Frustrating spins 1/2 on a butterfly with four outer sites

All 8 sites have spin s = 1/2. H = Σ J Sᵢ·Sⱼ over 13 bonds:
J = 2 on 3–5, 3–7, 4–6, 4–8
J = 1 on 1–3, 1–4, 2–3, 2–4
J = x on 1–2, 1–5, 1–6, 2–7, 2–8
As x rises from 0, bound the first point x* at which the ground state's total spin changes.

Bounds are rounded outwards (lower ones down, upper ones up), and the intercepts and slopes of the states' lines are rounded up. Percentages come from the printed bounds.

Write H = A + xB. For x ≤ 0, Lieb–Mattis applies to the sublattices {1,2,5,6,7,8} and {3,4}, of spins 6×1/2 = 3 and 2×1/2 = 1, so S = 2. Let E be the lowest energy with S = 2, and F that of the other 4 sectors. Certified diagonalization (<0.1 s) gives, at x = 0:
S | multiplets | energy ≥ | slope ⟨B⟩ ≤
0 | 14 | −4.001 | −0.749
1 | 28 | −4.337 | 0.537
2 | 20 | −4.687 | 1.160
3 | 7 | −1.001 | 1.251
4 | 1 | 2.999 | 1.251

Split B into solvable pieces, with S(…) summing spins:
  0.5 S₁·S(2,5,6) ≥ −0.5×(1/2)×(3/2 + 1) = −0.625; likewise S₂·S(1,7,8)
  0.5 S₁·S(5,6) ≥ −0.5×(1/2)×(1 + 1) = −0.5; likewise S₂·S(7,8)
Pairs in several pieces get their full J: 2×0.5 = 1 on 1–2, 1–5 (and pairs equivalent by symmetry). So B ≥ −2×0.625 − 2×0.5 = −2.25. By Weyl, F ≥ −4.337 − 2.25x while E's state at x = 0 gives E ≤ −4.686 + 1.16x, so x* ≥ 0.349/3.41 ≥ 0.102.

E and F are concave, so they lie above their chords and below their states' lines ⟨A⟩ + x⟨B⟩. The spin holds while one of E's lines is under F's chords, and has changed once one of F's lines is under E's chords. A coarse scan first finds the spin changed at x = 0.5, so start there.
x = 0.5: E ≥ −4.112 with line −4.682 + 1.142x, and F ≥ −4.458 (S = 1) with line −3.96 − 0.995x.
  −4.682 + 1.142x minus F's chord is −0.345 at 0 and 0.347 at 0.5, so x* ≥ 0.5×0.345/0.692 ≥ 0.249.
  −3.96 − 0.995x minus E's chord is 0.727 at 0 and −0.3455 at 0.5, so x* ≤ 0.5×0.727/1.0725 ≤ 0.339.
x = 0.3: E ≥ −4.341 with line −4.685 + 1.15x, and F ≥ −4.263 (S = 1) with line −3.977 − 0.951x.
  [0, 0.3] is safe: at worst, at 0.3, −4.340 < −4.263.
  −4.685 + 1.15x minus F's chord is −0.077 at 0.3 and 0.348 at 0.5, so x* ≥ 0.3 + 0.2×0.077/0.425 ≥ 0.3362.
  −3.977 − 0.951x minus E's chord is 0.0787 at 0.3 and −0.3405 at 0.5, so x* ≤ 0.3 + 0.2×0.0787/0.4192 ≤ 0.3376.
x = 0.338: E ≥ −4.2969 with line −4.6848 + 1.1479x, and F ≥ −4.2989 (S = 1) with line −3.9736 − 0.9622x.
  −4.6848 + 1.1479x minus F's chord is −0.07743 at 0.3 and 0.0020902 at 0.338, so x* ≥ 0.3 + 0.038×0.07743/0.0795202 ≥ 0.3370.
  −3.9736 − 0.9622x minus E's chord is 0.07874 at 0.3 and −0.0019236 at 0.338, so x* ≤ 0.3 + 0.038×0.07874/0.0806636 ≤ 0.3371.

So 0.3370 ≤ x* ≤ 0.3371. The width is 0.030% of the lower end, and Weyl's bound reached 30% of that end. To first order in x, S = 0 would cross at (−4.001 + 4.687)/(1.16 + 0.749) ≈ 0.359. Classical spins start to cant near 0.438. Further diagonalization finds a ground state with S = 1 at x = 0.338 and 0.5; S = 0 at x = 1, 1.5, 2, 3, 5 and 10.